A pseudospin-5/2 Bose gas with collision energies 0, 8, 7: bounds for all particle numbers

N bosons share the 6 states of a pseudospin f = 5/2, such as the lowest Landau level of a sphere with 5 vortices. With n_F the number of pairs of total spin F = 1, 3, 5,
H = 8 n₃ + 7 n₅.
Bound the ground-state energy E_N for every N, and the energy per pair e = lim 2E_N/N².

Bounds are rounded outwards (lower ones down, upper ones up).

The energy per pair is linear in the fractions x_F of pairs with each F, and any condensate bounds it from above. In one Zeeman state the x_F are squared Clebsch–Gordan coefficients, and the energies are about 7 for |5/2⟩, 7.444 for |3/2⟩ and 5.467 for |1/2⟩. The lowest has x = (9/35, 4/15, 10/21). Among all superpositions of two Zeeman states, the following have the two lowest interior minima. The state √p |5/2⟩ + √(1 − p) |−5/2⟩ has 7 p² + 7 (1 − p)² + (41/9) p(1 − p), which is 167/36 ≤ 4.639 at p = 1/2. The state √p |3/2⟩ + √(1 − p) |−1/2⟩ has (67/9) p² + (82/15) (1 − p)² + (116/15) p(1 − p), which is 17378/3495 ≤ 4.973 at p = 72/233. A search over all 6 amplitudes finds nothing below the best of these, so e ≤ 4.639, with x ≈ (0.357, 0.139, 0.504).

For k = 1, …, 5, the rank-k multipole's square, N + 2 Σ R_k(F) n_F with the 6j symbol R_k(F) = 6{5/2 5/2 F; 5/2 5/2 k}, isn't negative. So G_k = Σ R_k(F) x_F ≥ −1/(N − 1), which tends to 0. Minimizing over the x_F under such conditions bounds e from below. Start from e ≥ 0 at x₁ = 1, and each time impose the violated one that gains most.
1. G₁ = (−31 x₁ − 11 x₃ + 25 x₅)/35 is −31/35 there. Imposing G₁ ≥ 0 gives e ≥ 3.875, at x₁ = 25/56 and x₅ = 31/56. In its place, G₃ (which was −0.31) would give 3.641 and G₄ (which was −0.14) would give 1.920.
2. G₃ = (−66 x₁ + 79 x₃ + 25 x₅)/210 is −0.0744 there. Imposing G₃ ≥ 0 gives e ≥ 4.638, at x₁ = 5/14, x₃ = 5/36 and x₅ = 127/252. In its place, G₄ (which was −0.051) would give 4.394.
All 5 now hold. As Σ x_F = 1,
8 x₃ + 7 x₅ = 167/36 + (287/180) G₁ + (154/15) G₃,
so for every N, (167/36) N(N − 1) − (427/36) N ≤ 2E_N ≤ (167/36) N(N − 1).

The two sides meet: e = 167/36, against a mean of 19/3 over all pair states. So the condensate √(1/2) |5/2⟩ + √(1/2) |−5/2⟩ is a global minimum, and any other also has G₁ = G₃ = 0. Unrounded, the best condensate has G₁ = 0, G₂ ≈ 0.36, G₃ = 0, G₄ ≈ 0.024, G₅ ≈ 0.27.

At finite N, the bounds on E_N are:
N | ≥ (same certificate) | ≥ (linear program at this N) | ≤ (diagonalization) | ≤ (condensate)
9 | 113.6 | 119.8 | 143.2 | 167.0
12 | 235.0 | 235.0 | 270.6 | 306.2
16 | 461.7 | 461.7 | 509.3 | 556.7
24 | 1138.0 | 1138.0 | 1209.5 | 1280.4
40 | 3381.1 | 3381.1 | 3500.5 | 3618.4